An electron in a nanocrystal of tetrahedral symmetry with 10 facets

In nm, the crystal is cut out by x ≤ 3 and x + y + z ≤ 7, with their images under permutations of x, y and z and changes of two signs. Bound the lowest eigenvalue λ of the continuum −∇² with hard walls, and the confinement energy 38.1λ/m meV for an effective mass of m = 0.13 electron masses.

Bounds are rounded outwards (lower ones down, upper ones up). Gaps, percentages and energies in meV come from the printed bounds.

facet | copies | corners | area | distance from (0, 0, 0) | copies×area/distance
x = 3 | 6 | (3, −3, −1), (3, −1, −3), (3, 3, −3), (3, 3, 1), (3, 1, 3), (3, −3, 3) | 32 | 3 | 64
x + y + z = 7 | 4 | (3, 3, 1), (1, 3, 3), (3, 1, 3) | 2√3 | 7√3/3 | 24/7

The volume is 192 + 56/3 = 632/3, and a ball of that volume has a lower level (Faber–Krahn), so λ ≥ 0.7243. A trial state that is constant on scaled copies of the surface gives λ ≤ π²Σ(area/distance)/(3×volume) ≈ π²×67.429/(3×210.67), at most 1.053.

The section at height z or −z has the area S = 36 for 0 ≤ z ≤ 1 and 35 + 2z − z² for 1 ≤ z ≤ 3. By Faber–Krahn in the plane it costs at least V = (2.4048255…)²π/S, so the lowest level of −f″ + Vf is a lower bound. With each slab's least V, integrate −f″ + Vf = 0.779f downwards from f(3) = 0:

down to z | largest S | V ≥ | −f′/f
2.8 | 32.76 | 0.554 | 4.98
2.6 | 33.44 | 0.543 | 2.47
2.4 | 34.04 | 0.533 | 1.62
2.2 | 34.56 | 0.525 | 1.18
2 | 35.00 | 0.519 | 0.914
1.8 | 35.36 | 0.513 | 0.727
1.6 | 35.64 | 0.509 | 0.587
1.4 | 35.84 | 0.506 | 0.476
1.2 | 35.96 | 0.505 | 0.384
1 | 36.00 | 0.504 | 0.306
0.8 | 36.00 | 0.504 | 0.236
0.6 | 36.00 | 0.504 | 0.173
0.4 | 36.00 | 0.504 | 0.113
0.2 | 36.00 | 0.504 | 0.057
0 | 36.00 | 0.504 | 0.0018

With no node and f still growing at the middle, λ ≥ 0.779. Among states even under x ↔ y and x ↔ −y, Liu's Crouzeix–Raviart bound (7602 faces) puts the first two levels above 0.758 and 1.4. Given the second, Lehmann–Goerisch turns each Ritz upper bound into a lower one, here with polynomials on 58 tetrahedra:

degree | functions | lower | upper | gap/upper | time
2 | 74 | 0.804 | 0.839 | 4.2% | 10 ms
3 | 253 | 0.82321 | 0.82407 | 0.10% | 20 ms
4 | 604 | 0.823674 | 0.823756 | 0.010% | 50 ms
6 | 2054 | 0.8237215 | 0.8237288 | 0.00089% | 0.4 s

With 0.8237215 ≤ λ ≤ 0.8237288, the energy is 241.413 to 241.416 meV, of which Faber–Krahn proves 88% and the slices 95%. The lowest level that is odd under x ↔ y lies in [1.6480, 1.6492], by the same method, so it is 241.57 to 241.93 meV higher.